Anticommutation bounds for Ising bonds with mixed axes on a ring of 8 with one edge capped

With Pauli matrices X, Y, Z on 9 sites, H is the sum of
XᵢXⱼ on i–j = 1–8, 2–3, 4–5, 5–6, 6–7
ZᵢZⱼ on i–j = 1–2, 1–9, 2–9, 3–4, 7–8
Bound its lowest eigenvalue E₀.

Bounds, including those on the stars' eigenvalues, are rounded outwards (lower ones down, upper ones up). Percentages come from the printed bounds.

The 10 terms alone give E₀ ≥ −10×1 = −10. If strings P anticommute in pairs, (Σ cP)² = Σ c². Split H into such groups, and add up their minima:
  X₁X₈ + Z₁Z₉ ≥ −√2
  X₂X₃ + Z₂Z₉ ≥ −√2
  X₄X₅ + Z₃Z₄ ≥ −√2
  X₅X₆ ≥ −1
  X₆X₇ + Z₇Z₈ ≥ −√2
  Z₁Z₂ ≥ −1
So E₀ ≥ −4×√2 − 2×1 ≥ −7.657.

Halving some terms between two groups does better:
  0.5X₁X₈ + Z₁Z₂ ≥ −√1.25
  0.5X₁X₈ + Z₁Z₉ ≥ −√1.25
  X₂X₃ + Z₂Z₉ ≥ −√2
  X₄X₅ + Z₃Z₄ ≥ −√2
  X₅X₆ ≥ −1
  X₆X₇ + Z₇Z₈ ≥ −√2
So E₀ ≥ −2×√1.25 − 3×√2 − 1 ≥ −7.479.

Or split H into stars, each with half of each of one site's bonds. Their lowest eigenvalues are at least −1.119 for {1,2}, −0.708 for {3,4,7,8} and −1 for {5,6,9}, so E₀ ≥ −8.07.

From above, take a stabilizer state with X₁X₈ = X₅X₆ = X₆X₇ = Z₂Z₉ = Z₃Z₄ = −1. The other 5 terms average 0, as each anticommutes with one of these (X₂X₃ with Z₂Z₉, X₄X₅ with Z₃Z₄, Z₁Z₂ with X₁X₈, Z₁Z₉ with X₁X₈, Z₇Z₈ with X₁X₈). So E₀ ≤ −5×1 = −5.

Diagonalization certifies −6.13776 ≤ E₀ ≤ −6.13775. Relative to that upper bound, the groups are 22% off, the stars 31% and the stabilizer state 19%. A moment bound minimizes ⟨H⟩ requiring only ⟨O†O⟩ ≥ 0, for O in the span of 1 and:
  the 27 single Paulis (8 moments after symmetry): E₀ ≥ −8.501, 39% off
  the 10 terms, knowing only which anticommute (Lovász): E₀ ≥ −7.434, 21% off
  the terms, with their true products (25 moments): E₀ ≥ −6.434, 4.8% off
  + all strings on a site or bond (31 moments): E₀ ≥ −6.434, 4.8% off
  + products of touching terms (44 moments): E₀ ≥ −6.1470, 0.15% off
  + products of any two terms (93 moments): E₀ ≥ −6.13776, <0.001% off

Uncertified means of each type of term:
term | Lovász | last relaxation | a ground state
XX | −0.705 | −0.850 | −0.850
ZZ | −0.782 | −0.378 | −0.378